Casimir inequalities for the spin-½ Heisenberg three-leg ladder

Each cell n ∈ ℤ has spins aₙ, bₙ and cₙ of length ½ (ħ = 1), and

H = Σₙ [aₙ·aₙ₊₁ + bₙ·bₙ₊₁ + cₙ·cₙ₊₁ − aₙ·bₙ − bₙ·cₙ].

Bound the ground-state energy per cell, e, in exact rationals by adding angular momenta.

Bounds and percentage ranges are rounded outwards (lower ends down, upper ends up). The gap and percentages come from the printed bounds.

Averaged over n, let x = ⟨aₙ·aₙ₊₁ + cₙ·cₙ₊₁⟩/2, y = ⟨bₙ·bₙ₊₁⟩ and z = ⟨aₙ·bₙ + bₙ·cₙ⟩/2, so that e = 2x + y − 2z. A block here is two groups of spins, with one coupling inside each and one between them. The pairs in a group of total length A add up to [A(A + 1) − Σs(s + 1)]/2, and groups of lengths A ≥ B have a scalar product in [−B(A + 1), AB]. A block's lowest level, averaged over its images under the lattice's symmetries, is a linear inequality on the means, and a linear program combines these.

Single bonds give x ≥ −3/4, y ≥ −3/4 and z ≤ 1/4, so e ≥ −3/2 − 3/4 − 1/2 = −11/4 = −2.75.

Blocks of three spins:
- a₂·(a₁ + a₃) ≥ −½×(1 + 1), so x ≥ −1/2 (the last optimum had −3/4).
- b₂·(b₁ + b₃) ≥ −½×(1 + 1), so y ≥ −1/2 (was −3/4).
Then e = 2x + y − 2z ≥ −1 − 1/2 − 1/2 = −2. An optimal point is x = −1/2, y = −1/2, z = 1/4. Such blocks of four, five or six gain nothing in x, y and z alone.

All two-group blocks of up to six among seven consecutive spins (ordered a₁, b₁, c₁, a₂, …), with 10 unknowns, stay at −2.

From above, take products of blocks in which two groups at full length are coupled to their least total spin. The projection theorem gives the moments, and a bond between blocks has their product. Periods of 1, 2 and 3 cells were searched.
- Single spins, repeated every two cells: point a₁, b₁, c₁ up and a₂, b₂, c₂ down. Then x = −1/4, y = −1/4 and z = 1/4, so e ≤ −5/4 = −1.25.
- Pairs: nothing lower was found.
- Up to five spins: nothing lower was found.

Numerically, weighted clusters of 13 spins certify e ≥ −1.712 (0.9 s for the best cluster tried), and a matrix-product state of bond dimension 32 certifies e ≤ −1.632 (1 s). The gap between the rational bounds −2 and −5/4 is 0.750, about 46% of |e| ≈ 1.632. By the numerical bounds, the rational lower bound's own error is 38 to 50% of that gap.

The matrix-product state has x = −0.4136, y = −0.3938 and z = 0.2055 (uncertified). Its excess over −2 is the sum of each inequality's slack times its multiplier:

inequality | slack | multiplier | product
x ≥ −1/2 | 0.0864 | 2 | 0.1728
y ≥ −1/2 | 0.1062 | 1 | 0.1062
z ≤ 1/4 | 0.0445 | 2 | 0.0890

These products, from the rounded means, add up to 0.3680.